Inner projections for two particles in a two-dimensional trap, with Lorentzian repulsion

Two particles in ℝ² have H = ½(p₁² + p₂² + r₁² + r₂²) + V in oscillator units, with V = 10/(4 + r²) at distance r. E is the lowest level with relative angular momentum 1 (as for polarized fermions) and an unexcited centre of mass.

Bounds are rounded outwards (lower ones down, upper ones up). Gaps come from the printed numbers.

Write the state as f(r) times the free r exp(−r²/4). On f, H = 3 + K + V, and means ⟨…⟩ have the weight r³ exp(−r²/2). Here Krᵏ = k rᵏ − k(k + 2) rᵏ⁻², so Kr² = −8 + 2r² and Kr³ = −15r + 3r³. Its levels are 0, 2, 4, … ⟨Krᵏ⟩ = 0 and ⟨r⟩ = μ = (3/2)√(π/2) ≈ 1.879971 give ⟨r²⟩ = 4, ⟨r³⟩ = 5μ, ⟨r⁴⟩ = 24, ⟨r⁵⟩ = 35μ, ⟨r⁶⟩ = 192, ⟨r⁷⟩ = 315μ and ⟨r⁸⟩ = 1920.

Schwarz's inequality gives V ≥ |g⟩⟨g|/⟨g²/V⟩ for any g. Choosing g = (K − ε)f makes this weaker repulsion solvable: it lifts as many of K's levels above ε as the quadratic form G = ⟨fg⟩ + ⟨g²/V⟩ has negative directions. Try f = 1, with Kf = 0 and 1/V = (4 + r²)/10:
⟨(4 + r²)f²⟩ = ⟨4 + r²⟩ = 4 + 4 = 8.
So G = (4/5)ε² − ε, negative from 0 to 1.250. Hence E − 3 ≥ 1.250.

At ε = 1.302, one level must be lifted:
f = 1 + 0.15r² − 0.011r³
g = −2.502 + 0.165r + 0.1047r² − 0.018678r³
⟨fg⟩ ≈ ⟨−2.502 + 0.165r − 0.2706r² + 0.033594r³ + 0.01389r⁴ − 0.0039534r⁵ + 0.000205458r⁶⟩ ≈ −2.84575
⟨g²/V⟩ ≈ ⟨2.504 − 0.330264r + 0.427323r² − 0.0313597r³ − 0.04775r⁴ + 0.0112371r⁵ + 0.000619382r⁶ − 0.000391117r⁷ + 0.0000348868r⁸⟩ ≈ 2.84531.
G ≈ −0.00044 < 0, so E − 3 ≥ 1.302. Bazley's projection on 1, 2, 4, 8 and 16 of K's eigenfunctions gives 1.250, 1.2994, 1.302166, 1.30224570 and 1.302246359.

Building f from the first n of 1, r², r³, …, with Rayleigh–Ritz in the same, encloses E − 3. Gaps are relative to V's shift of this level, about 1.30.
n | lower | upper | gap | time
2 | 1.2994 | 1.3033 | 0.30% | 7 ms
3 | 1.302192 | 1.302255 | 0.0048% | 10 ms
4 | 1.3022415 | 1.3022471 | 0.00043% | 10 ms
6 | 1.30224580 | 1.30224640 | 4.6×10⁻⁵% | 20 ms
8 | 1.3022463585 | 1.3022463604 | 1.5×10⁻⁷% | 30 ms
So, with Bazley's lower bound, 4.302246359 ≤ E ≤ 4.3022463604.